Which solvable potential comes closest to a Klapisch-type model potential?

In the continuum in three dimensions, H = −½∇² + V(r) in atomic units, with V(r) = −(1 + 4e^(−4r) + 2r e^(−2r))/r. With n radial nodes, bound the levels (n = 0, ℓ = 1), (n = 0, ℓ = 2), (n = 1, ℓ = 1) and (n = 2, ℓ = 0) by pointwise comparison with solvable potentials. Errors, in brackets, are relative to the binding energy.

Bounds are rounded outwards (lower ones down, upper ones up). Errors and the gap come from the printed numbers.

Let U be V plus the centrifugal term. If U − W ≥ c everywhere, min–max puts each level above c plus W's level, and U − W ≤ c puts it below. Each c is proved in interval arithmetic, for rounded parameters. Only some of the forms tried are listed. On each side the last is the best, leaving aside any that barely improves on a simpler one. Errors are measured from the middle of the node count's interval.

For n = 0, ℓ = 1, U = −(1 + 4e^(−4r) + 2r e^(−2r))/r + 1/r², and a validated node count gives −0.14080 < E < −0.14079.
- The Kratzer form, W = ½[s(s − 1)/r² − b/r], has the level ½[−b²/(2n + 2s)²]. With s = 1.53 and b = 1.43: W = 0.40545/r² − 0.715/r and U − W ≥ −0.03488, tightest at r ≈ 0.79 and 3.8. Adding ½[−(1.43/3.06)²] ≈ −0.10919 gives E ≥ −0.1441 (2.3%).
- The oscillator form, W = ½[s(s − 1)/r² + b²r²], has the level ½[b(4n + 2s + 1)]. With s = 2 and b = 0.0658: W = 1/r² + 0.00216482r² and U − W ≤ −0.2444, tightest at r ≈ 6.1. Adding ½[0.0658·5] ≈ 0.1645 gives E ≤ −0.079 (44%).
- Coulomb, with s = 2 and b = 2.05: W = 1/r² − 1.025/r and U − W ≤ 0.0056, tightest at r ≈ 3.9. Adding ½[−(2.05/4)²] ≈ −0.1313 gives E ≤ −0.125 (11%).
- From above, the search found no gain from moving s away from 2 in the Coulomb and oscillator forms.
The gap is 14%. This is how far the two best curves lie from U:
r | 1.1 | 2.2 | 3.9 | 6.3 | 9.4
probability inside r | 2% | 15% | 49% | 85% | 98%
Kratzer, below | 0.0009 | 0.0033 | 0.0001 | 0.0046 | 0.0113
Coulomb, above | 0.2491 | 0.0191 | 9×10⁻⁶ | 0.0016 | 0.0029

For n = 0, ℓ = 2, U = −(1 + 4e^(−4r) + 2r e^(−2r))/r + 3/r², and a validated node count gives −0.055690 < E < −0.055689.
- Kratzer, with s = 2.78 and b = 1.76: W = 2.4742/r² − 0.88/r and U − W ≥ −0.00685, tightest at r ≈ 8.8. Adding ½[−(1.76/5.56)²] ≈ −0.05010 gives E ≥ −0.0570 (2.4%).
- Oscillator, with s = 3 and b = 0.023: W = 3/r² + 0.0002645r² and U − W ≤ −0.12131, tightest at r ≈ 12. Adding ½[0.023·7] ≈ 0.08050 gives E ≤ −0.0408 (27%).
- Coulomb, with s = 3 and b = 2: W = 3/r² − 1/r and U − W ≤ 0, tightest at r = ∞. Adding ½[−(2/6)²] ≈ −0.055556 gives E ≤ −0.05555 (0.25%).

For n = 1, ℓ = 1, U = −(1 + 4e^(−4r) + 2r e^(−2r))/r + 1/r², and a validated node count gives −0.06033 < E < −0.06032.
- Kratzer, with s = 1.6 and b = 1.74: W = 0.48/r² − 0.87/r and U − W ≥ −0.00813, tightest at r ≈ 8.0. Adding ½[−(1.74/5.2)²] ≈ −0.05598 gives E ≥ −0.0642 (6.4%).
- Oscillator, with s = 2 and b = 0.0111: W = 1/r² + 0.000061605r² and U − W ≤ −0.07464, tightest at r ≈ 20. Adding ½[0.0111·9] ≈ 0.04995 gives E ≤ −0.0246 (59%).
- Coulomb, with s = 2 and b = 2: W = 1/r² − 1/r and U − W ≤ 0, tightest at r = ∞. Adding ½[−(2/6)²] ≈ −0.05556 gives E ≤ −0.0555 (8.0%).

For n = 2, ℓ = 0, U = −(1 + 4e^(−4r) + 2r e^(−2r))/r, and a validated node count gives −0.08826 < E < −0.08825.
- The Eckart form, W = ½[s(s − 1)α²/sinh²(αr) − bα coth(αr)], has the level ½[−b²/(2n + 2s)² − α²(n + s)²] if b > 2α(n + s)². With α = 0.35, s = 0.77 and b = 6.11: W = −0.010847375/sinh²(0.35r) − 1.06925 coth(0.35r) and U − W ≥ 0.93483, tightest at r ≈ 5.6. Adding ½[−(6.11/5.54)² − 0.9695²] ≈ −1.07815 gives E ≥ −0.1434 (62%).
- Coulomb, with s = 1 and b = 2: W = −1/r and U − W ≤ 0, tightest at r = ∞. Adding ½[−(2/6)²] ≈ −0.05556 gives E ≤ −0.0555 (37%).

By these comparisons, the step from (n = 0, ℓ = 1) up to (n = 2, ℓ = 0) is between −0.02 and 0.09, which leaves their order open.